The transverse-field Ising model on a polyhedron of 10 triangles and 3 quadrilaterals, at Γ = 3

With Pauli matrices on 10 sites, H = C − Γ Σ Xᵢ and C = Σ J ZᵢZⱼ over 21 bonds:
J = 1 on the path 1–2–…–10, 1–5, 1–10, 2–4, 2–8, 2–9, 3–5, 4–7, 4–8, 5–7, 6–10, 7–10, 8–10
Bound the lowest energy E₀.

Bounds are rounded outwards (lower ones down, upper ones up), and the values g(b) are rounded down before they are summed. Errors come from the printed bounds.

C is least, −11, in 6 configurations, such as {1,3,4,6,7,9} down, which frustrates 2–8, 3–4, 4–7, 6–7, 8–10. So −11 − 10×3 = −41 ≤ E₀ ≤ −30, the energy with every X = 1. Give each site half of its bonds' energy, of size at most ½Σ|J|. Xᵢ anticommutes with that, so E₀ ≥ −4×√(3² + 1.5²) − 6×√(3² + 2.5²) ≥ −36.848. That ignores frustration. Sharing out only 0.85C, and bounding the rest by C's minimum, E₀ ≥ −0.15×11 − 4×√(3² + 1.275²) − 6×√(3² + 2.125²) ≥ −36.747.

No off-diagonal element is positive, so E₀ ≥ min Hψ/ψ over configurations, for any ψ > 0 (Barta). Take ψ = r^(C/2) with r = 0.87. If flipping site i raises C by 2bᵢ, then Hψ/ψ = Σ g(bᵢ) with g(b) = −b/2 − 3×0.87ᵇ, which is at least −3.996 at b = 5, −3.476 at 3, −3.11 at 1, −2.949 at −1, −3.056 at −3, −3.52 at −5. The worst configuration at each value of C:
C | configurations | down spins of the worst | Hψ/ψ
−11 | 6 | {1,3,4,6,7,9} | g(5) + 4g(3) + 5g(1) ≥ −33.45
−9 | 20 | {1,3,4,6,7,8,9} | 3g(5) + g(3) + 3g(1) + 3g(−1) ≥ −33.641
−7 | 36 | {1,3,6,8} | g(5) + 3g(3) + 3g(1) + 3g(−1) ≥ −32.601
−5 | 108 | {2,5,7} | g(5) + 2g(3) + 4g(1) + 2g(−1) + g(−3) ≥ −32.342
−3 | 216 | {1,3,6,9} | 4g(3) + 3g(1) + 3g(−3) ≥ −32.402
−1 | 192 | {1,4,6} | g(5) + 2g(3) + g(1) + 4g(−1) + 2g(−3) ≥ −31.966
1 | 120 | {2,5} | 2g(5) + 2g(1) + 3g(−1) + 2g(−3) + g(−5) ≥ −32.691
3 | 136 | {1,3,6} | 3g(3) + g(1) + 2g(−1) + 3g(−3) + g(−5) ≥ −32.124
5 | 96 | {1,4} | g(5) + g(3) + 3g(−1) + 5g(−3) ≥ −31.599
7 | 36 | {1,2,3} | 3g(1) + 3g(−1) + 3g(−3) + g(−5) ≥ −30.865
9 | 36 | {1,3} | 2g(3) + 2g(−1) + 4g(−3) + 2g(−5) ≥ −32.114
11 | 12 | {2} | g(5) + 3g(−1) + 3g(−3) + 3g(−5) ≥ −32.571
15 | 8 | {1} | g(3) + 6g(−3) + 3g(−5) ≥ −32.372
21 | 2 | {} | 4g(−3) + 6g(−5) ≥ −33.344
So Barta's bound is E₀ ≥ −33.641.

The eigenvector certifies −31.51902 ≤ E₀ ≤ −31.51901. It has mean X ≈ 0.95, and weight ≈ 0.036 on the 6 minima of C. Optimized Barta and Rayleigh bounds, with sizes counted after symmetry, and errors from that upper end relative to the 1.51901 that it gains below −30:
  log ψ ∝ C (1 parameter): −33.607 (137%) and −31.481 (2.5%)
  a weight per bond (5 parameters): −32.791 (84%) and −31.490 (1.9%)
  + ZᵢZⱼ at distance 2 (11 parameters): −31.799 (18%) and −31.5174 (0.11%)
  + all ZᵢZⱼ (12 parameters): −31.663 (9.5%) and −31.51867 (0.022%)
  + any function of each bᵢ (20 parameters): −31.568 (3.2%) and −31.51894 (<0.01%)
Minimizing ⟨H⟩ subject only to ⟨O†O⟩ ≥ 0 needs no enumeration. It gives −31.581 (4.1%; 40 moments) with O spanned by 1 and single Paulis, −31.581 (4.1%; 97 moments) with bond ZZ too and −31.5207 (0.11%; 661 moments, 0.7 s) with all bond strings.

The two simple lower bounds at other fields, each retuned, with wC shared out among the sites and the rest bounded by C's minimum:
Γ | w | anticommutation ≥ | r | Barta ≥ | E₀ ≤
0.25 | 0.05 | −13.18 | 0.561 | −11.90 | −11.30
1 | 0.3 | −19.59 | 0.738 | −16.52 | −14.56
10 | 1 | −102.30 | 0.9534 | −101.37 | −100.49